Magnetization steps of spins 1/2 on a 16-site fragment of the honeycomb lattice

All 16 sites have spin s = 1/2. H = Σ J Sᵢ·Sⱼ over 15 bonds:
J = 1 on 1–4, 2–3, 2–5, 3–6, 4–9, 6–7, 7–10, 8–9, 8–11, 10–11, 10–12, 12–13, 13–14, 14–15, 15–16
Bound the lowest energy E(S) of each total spin. With M the total Sᶻ, which M are provably the ground state's in H − hM?

Bounds on E(S) are rounded outwards (lower ones down, upper ones up), and the largest ε is rounded up. Gaps, steps and percentages come from the printed numbers.

The polarized state has E(8) = 15×0.25 = 3.75. A magnon Σ uᵢS⁻ᵢ lowers this by ε if εuᵢ = Σⱼ J sⱼ(uᵢ − uⱼ). Here Σⱼ J sⱼ is 0.5 on {1,5,16}, 1 on {2,3,4,6,7,8,9,11…15} and 1.5 on {10}, which leads to ε(ε⁵ − (9/2)ε⁴ + 7ε³ − (35/8)ε² + (15/16)ε − 1/32)²(ε⁵ − 6ε⁴ + 13ε³ − (49/4)ε² + (75/16)ε − 1/2) = 0. The largest ε is just under 2.2495. Magnons are bosons whose hard cores and SᶻSᶻ repulsion (J > 0) only raise the energy, so E(8 − k) ≥ 3.75 − 2.2495k, and ε is the saturation field.

For S = 3, split H − (9/7)M into solvable pieces, whose minima add up to a lower bound. S(A) sums the spins on the sites A, and a ⊗ b → c gives the sizes of two spins and of their sum. M′ is a piece's own M:
  (3/7) S₁·S₄ − (3/7)M′ is least at 1/2 ⊗ 1/2 → 0: (3/7)×(−3/4) − (3/7)×0 = −9/28; likewise S₂·S₅ and S₁₅·S₁₆
  (3/7) S₃·S₆ − (3/7)M′ is least at 1/2 ⊗ 1/2 → 0: (3/7)×(−3/4) − (3/7)×0 = −9/28; likewise S₈·S₉ and S₁₃·S₁₄
  (6/7) S₆·S₇ − (6/7)M′ is least at 1/2 ⊗ 1/2 → 0: (6/7)×(−3/4) − (6/7)×0 = −9/14; likewise S₈·S₁₁ and S₁₂·S₁₃
  (3/7) S₇·S₁₀ − (3/7)M′ is least at 1/2 ⊗ 1/2 → 0: (3/7)×(−3/4) − (3/7)×0 = −9/28; likewise S₁₀·S₁₁ and S₁₀·S₁₂
  (4/7) S₂·S(3,5) − (6/7)M′ is least at 1/2 ⊗ 1 → 1/2: (4/7)×(−1) − (6/7)×(1/2) = −1; likewise S₄·S(1,9) and S₁₅·S(14,16)
  (3/7) S₃·S(2,6) is least at 1/2 ⊗ 1 → 1/2: (3/7)×(−1) = −3/7; likewise S₉·S(4,8) and S₁₄·S(13,15)
  (1/7) S₆·S(3,7) is least at 1/2 ⊗ 1 → 1/2: (1/7)×(−1) = −1/7; likewise S₈·S(9,11) and S₁₃·S(12,14)
  (4/7) S₁₀·S(7,11,12) is least at 1/2 ⊗ 3/2 → 1: (4/7)×(−5/4) = −5/7
Bonds in several pieces get their full J: 4/7 + 3/7 = 1 on 1–4, 2–3, 7–10; 2×3/7 + 1/7 = 1 on 3–6; 6/7 + 1/7 = 1 on 6–7 (and bonds equivalent by symmetry). The pieces' fields total 6/7 + 3/7 = 9/7 on 1…9, 11…16; 3×3/7 = 9/7 on 10. The sum is −3×9/28 − 3×9/28 − 3×9/14 − 3×9/28 − 3×1 − 3×3/7 − 3×1/7 − 5/7 = −41/4, so at M = S, E(S) ≥ −41/4 + (9/7)S.

A moment bound minimizes ⟨H⟩ requiring only ⟨O†O⟩ ≥ 0 for spin polynomials O of a given degree (at degree 3, scalars and vectors on connected sites), and that S² acts as S(S+1) in the moments used. From degree 2 it also uses two facts about a sector's lowest state: ⟨[H, Sᵢ·Sⱼ×Sₖ]⟩ = 0, and ⟨[O, [H, O]]⟩ ≥ 0 for O = Σ c Sᵢ·Sⱼ. At S = 3 the sizes are 30 (<0.1 s), 1015 (3 s) and 1201 (3 s) moments. Certified bounds on E(S), with the pieces retuned for each S:
S | multiplets | magnons ≥ | pieces ≥ | degree 1 ≥ | degree 2 ≥ | degree 3 ≥ | trial ≤
7 | 15 | 1.500 | 1.350 | −5.344 | 1.500 | 1.500 | 1.501
6 | 104 | −0.749 | −0.695 | −6.939 | −0.425 | −0.364 | −0.321
5 | 440 | −2.999 | −2.695 | −8.289 | −2.251 | −2.165 | −2.100
4 | 1260 | −5.248 | −4.695 | −9.402 | −3.894 | −3.832 | −3.795
3 | 2548 | −7.498 | −6.393 | −10.280 | −5.152 | −5.044 | −4.953
2 | 3640 | −9.747 | −7.250 | −10.930 | −6.151 | −6.077 | −6.033
1 | 3432 | −11.997 | −7.250 | −11.170 | −6.767 | −6.758 | −6.754
0 | 1430 | −14.246 | −7.250 | −10.745 | −6.619 | −6.575 | −6.559

Relative to the spectrum's width, about 3.75 + 6.754 = 10.504, the worst gaps to the trial energies are 73% for magnons (at S = 0), 14% for pieces (at S = 3), 65% for degree 1 (at S = 7), 1.9% for degree 2 (at S = 3) and 0.87% for degree 3 (at S = 3).

M = S is lowest wherever its trial energy − hS is below the lower bound − hS′ of every other spin S′. That proves these steps below saturation:
  M = 1 between h = 0 and −6.077 + 6.754 = 0.677
  M = 2 between h = −6.033 + 6.758 = 0.725 and −5.044 + 6.033 = 0.989
  M = 4 between h = −3.795 + 5.044 = 1.249 and −2.165 + 3.795 = 1.63
  M = 5 between h = −2.1 + 3.832 = 1.732 and −0.364 + 2.1 = 1.736
  M = 7 between h = 1.501 + 0.364 = 1.865 and 3.75 − 1.501 = 2.249
The widest of these, at 1/8 of the full M, spans 30% of the saturation field. With the upper and lower bounds swapped, the same test shows that S = 0 is never lowest at any h ≥ 0. The table leaves M = 3 and 6 undecided. The graph is bipartite, so Lieb–Mattis gives S = 1 at h = 0 without any numerics.